The 0⁺ sectors of a biexciton of mass ratio 25

Two holes (1, 2) of charge +1 and mass 25 and two electrons (3, 4) of charge −1 and mass 1 move in continuous three-dimensional space, with H = Σ pᵢ²/2mᵢ + Σᵢ<ⱼ qᵢqⱼ/rᵢⱼ, ħ = 1 and zero total momentum. The orbital function has L = 0 and even parity. A sector is named by its signs under exchange of the holes and of the electrons, +1 for a spin singlet and −1 for a triplet. Where does each sector's continuum start, and can levels be proved to lie below it?

Bounds are rounded outwards (lower ones down, upper ones up). Binding energies and percentages come from the printed trial energies and the exact thresholds, and are rounded down.

A trial energy proves binding if it's below the lowest breakup that the sector's symmetry allows. An exciton has the reduced mass 25/26, levels at (−25/52)/n², and ⟨r⟩ = 1.56 in 1s. Two 1s excitons need a relative angular momentum ℓ = 0. Exchanging both the holes and the electrons swaps them, so the product of the signs must be (−1)^ℓ = +1. Excitons in different states can be combined with any signs. A verified local energy (Barta) puts the trion with two holes above −0.5455 and that with two electrons above −0.5089, which is higher than any threshold below.

The trial functions are sums of 1, 4, 12, 35, 100 and 300 correlated Gaussians, projected on each sector, optimized under a growing cap on their widths and evaluated in ball arithmetic. A last basis of 450 is optimized for four levels. Mean distances are uncertified.

Sector (+1, +1): the signs' product is +1, and the threshold is 1s + 1s, at (−25/52)(1 + 1) = −25/26 ≈ −0.96154.
Upper bounds: −0.90907, −1.03427, −1.05880, −1.06187, −1.06212, −1.06212 (39 s).
Four Ritz values: −1.06212, −0.97088, −0.96152, −0.96149.
At least two levels are bound, by at least 0.100 and 0.00934. The lowest trial energy is 10.4% below the threshold. Its lowest trial state has ⟨r⟩ = 1.89 (hole–hole), 1.82 (hole–electron) and 2.52 (electron–electron).

Sector (+1, −1): the signs' product is −1, and the threshold is 1s + 2s, at (−25/52)(1 + 1/4) = −125/208 ≈ −0.60096.
Upper bounds: −0.55162, −0.65387, −0.66653, −0.66870, −0.66888, −0.66889 (20 s).
Four Ritz values: −0.66888, −0.61108, −0.60093, −0.60084.
At least two levels are bound, by at least 0.0679 and 0.0101. The lowest trial energy is 11.3% below the threshold. Its lowest trial state has ⟨r⟩ = 2.48 (hole–hole), 4.10 (hole–electron) and 6.51 (electron–electron).

Sector (−1, +1): the signs' product is −1, and the threshold is 1s + 2s, at (−25/52)(1 + 1/4) = −125/208 ≈ −0.60096.
Upper bounds: −0.57400, −0.66431, −0.68973, −0.69586, −0.69642, −0.69646 (40 s).
Four Ritz values: −0.69643, −0.65939, −0.63048, −0.60937.
At least four levels are bound, by at least 0.0954, 0.0584, 0.0295 and 0.00840. The lowest trial energy is 15.8% below the threshold. Its lowest trial state has ⟨r⟩ = 3.47 (hole–hole), 3.23 (hole–electron) and 3.84 (electron–electron).

Sector (−1, −1): the signs' product is +1, and the threshold is 1s + 1s, at (−25/52)(1 + 1) = −25/26 ≈ −0.96154.
Upper bounds: −0.86062, −0.95007, −0.96038, −0.96136, −0.96144, −0.96152 (21 s).
Four Ritz values: −0.96153, −0.96151, −0.96148, −0.96142.
The best, −0.96153, isn't below the threshold, which neither proves nor excludes binding.

The trial energies for (+1, −1) and (−1, +1) lie above two 1s excitons, at −25/26, and would prove nothing without the symmetry argument.